6 bosons with linear attraction and Coulomb repulsion in 3D

In the 3D continuum (ħ = 1), 6 bosons have H = Σ pᵢ²/2 + Σ (1/rᵢⱼ + rᵢⱼ), with 15 pairs. Bound the lowest energy E at zero total momentum.

Final and intermediate bounds are rounded outwards (lower ones down, upper ones up), with their coefficients rounded in the safe direction. Gaps come from the printed numbers.

1. Hall and Post's identity. At zero total momentum Σ pᵢ² = Σ (pᵢ − pⱼ)²/6, so H is 1/3 of a sum over pairs of h = −∇² + 3/r + 3r.

2. A Coulomb envelope. Positive powers of r are convex in 1/r, so they lie above their tangents, and −∇² − g/r ≥ −g²/(2ℓ + 2)² at angular momentum ℓ.
Touching at r = 1.24, h ≥ −∇² + 7.44 − 1.6128/r ≥ 7.44 − 1.6128²/4 ≥ 6.7897.
So E ≥ 5·6.7897 ≥ 33.948.

3. Local energies. If φu > 0 and Q = r(h − ε)(φu)/φ ≥ 0, then h ≥ ε at that angular momentum, by Barta's inequality. The polynomial u is the series solution of Q = 0, cut off and rounded down.
ε = 7.0, φ = exp(−1.1r): Q = −ru″ − (2 − 2.2r)u′ + (5.2 − 8.21r + 3r²)u.
Then u = 1 + 2.6r gives Q ≥ 11.0r − 18.4r² + 7.8r³ ≥ 0, as 18.4² ≤ 4·11.0·7.8.
ε = 7.3, φ = exp(−2r): Q = −ru″ − (2 − 4r)u′ + (7 − 11.3r + 3r²)u.
Then u = 1 + 3.5r + 4.5r² gives Q ≥ 0.2r + 30.9r² − 40.4r³ + 13.5r⁴ ≥ 0, as 40.4² ≤ 4·30.9·13.5.
ε = 7.5, φ = exp(−2.2r): Q = −ru″ − (2 − 4.4r)u′ + (7.4 − 12.34r + 3r²)u.
Then u = 1 + 3.7r + 5.22r² + 3.49r³ gives Q ≥ 0.026r² + 18.57r³ − 27.41r⁴ + 10.47r⁵ ≥ 0, as 27.41² ≤ 4·18.57·10.47.
ε = 7.64, φ = exp(−2.7r): Q = −ru″ − (2 − 5.4r)u′ + (8.4 − 14.93r + 3r²)u.
Then u = 1 + 4.2r + 7.17r² + 6.49r³ + 3.26r⁴ gives Q ≥ 0.01r + 0.078r² + 0.0059r³ + 22.41r⁴ − 29.21r⁵ + 9.78r⁶ ≥ 0, as 29.21² ≤ 4·22.41·9.78.
The first polynomial gives E ≥ 5·7.0 = 35, and the last E ≥ 5·7.64 = 38.2.

4. A trial state. With all 6 in exp(−r²/2), the relative motion has the oscillator energy 15/2, half of it kinetic, and Σ⟨1/rᵢⱼ⟩ = 15·√(2/π) ≤ 11.969 and Σ⟨rᵢⱼ⟩ = 15·2√(2/π) ≤ 23.937.

5. The upper bound. Stretching that state by t gives ⟨H⟩ ≤ 15/(4t²) + 11.969/t + 23.937t. At t = 0.92, E ≤ 39.463.

Result: 38.2 ≤ E ≤ 39.463. Relative to the trial state's kinetic energy, (15/4)/0.92² ≈ 4.43, the gaps are 124% (Coulomb envelope), 101% (first polynomial) and 28.5% (last polynomial). The pair's numerical solution, which guided each ε, would give 39.115 (uncertified).

Second case. 6 bosons have H = Σ pᵢ²/2 + Σ (2/rᵢⱼ + rᵢⱼ), with 15 pairs.

1. Hall and Post's identity. At zero total momentum Σ pᵢ² = Σ (pᵢ − pⱼ)²/6, so H is 1/3 of a sum over pairs of h = −∇² + 6/r + 3r.

2. A Coulomb envelope.
Touching at r = 1.56, h ≥ −∇² + 9.36 − 1.3008/r ≥ 9.36 − 1.3008²/4 ≥ 8.9369.
So E ≥ 5·8.9369 ≥ 44.684.

3. Local energies.
ε = 9.0, φ = exp(−r): Q = −ru″ − (2 − 2r)u′ + (8 − 10r + 3r²)u.
Then u = 1 + 4r gives Q ≥ 30r − 37r² + 12r³ ≥ 0, as 37² ≤ 4·30·12.
ε = 9.4, φ = exp(−1.5r): Q = −ru″ − (2 − 3r)u′ + (9 − 11.65r + 3r²)u.
Then u = 1 + 4.5r + 7.0r² gives Q ≥ 0.35r + 55.5r² − 68.1r³ + 21r⁴ ≥ 0, as 68.1² ≤ 4·55.5·21.
ε = 9.6, φ = exp(−2r): Q = −ru″ − (2 − 4r)u′ + (10 − 13.6r + 3r²)u.
Then u = 1 + 5r + 9.4r² + 8.68r³ gives Q ≥ 0.04r² + 78.12r³ − 89.85r⁴ + 26.04r⁵ ≥ 0, as 89.85² ≤ 4·78.12·26.04.
ε = 9.86, φ = exp(−3.1r): Q = −ru″ − (2 − 6.2r)u′ + (12.2 − 19.47r + 3r²)u.
Then u = 1 + 6.1r + 15.4r² + 21.9r³ + 19.6r⁴ + 11.5r⁵ + 4.30r⁶ gives Q ≥ 0.37r + 0.273r² + 0.982r³ + 0.007r⁴ + 0.288r⁵ + 47.31r⁶ − 49.23r⁷ + 12.9r⁸ ≥ 0, as 49.23² ≤ 4·47.31·12.9.
The first polynomial gives E ≥ 5·9.0 = 45, and the last E ≥ 5·9.86 = 49.3.

4. A trial state. As in the last case.

5. The upper bound. Stretching that state by t gives ⟨H⟩ ≤ 15/(4t²) + 23.938/t + 23.937t. At t = 1.13, E ≤ 51.170.

Result: 49.3 ≤ E ≤ 51.170. Relative to the trial state's kinetic energy, (15/4)/1.13² ≈ 2.94, the gaps are 221% (Coulomb envelope), 210% (first polynomial) and 63.6% (last polynomial). The pair's numerical solution would give 49.902 (uncertified).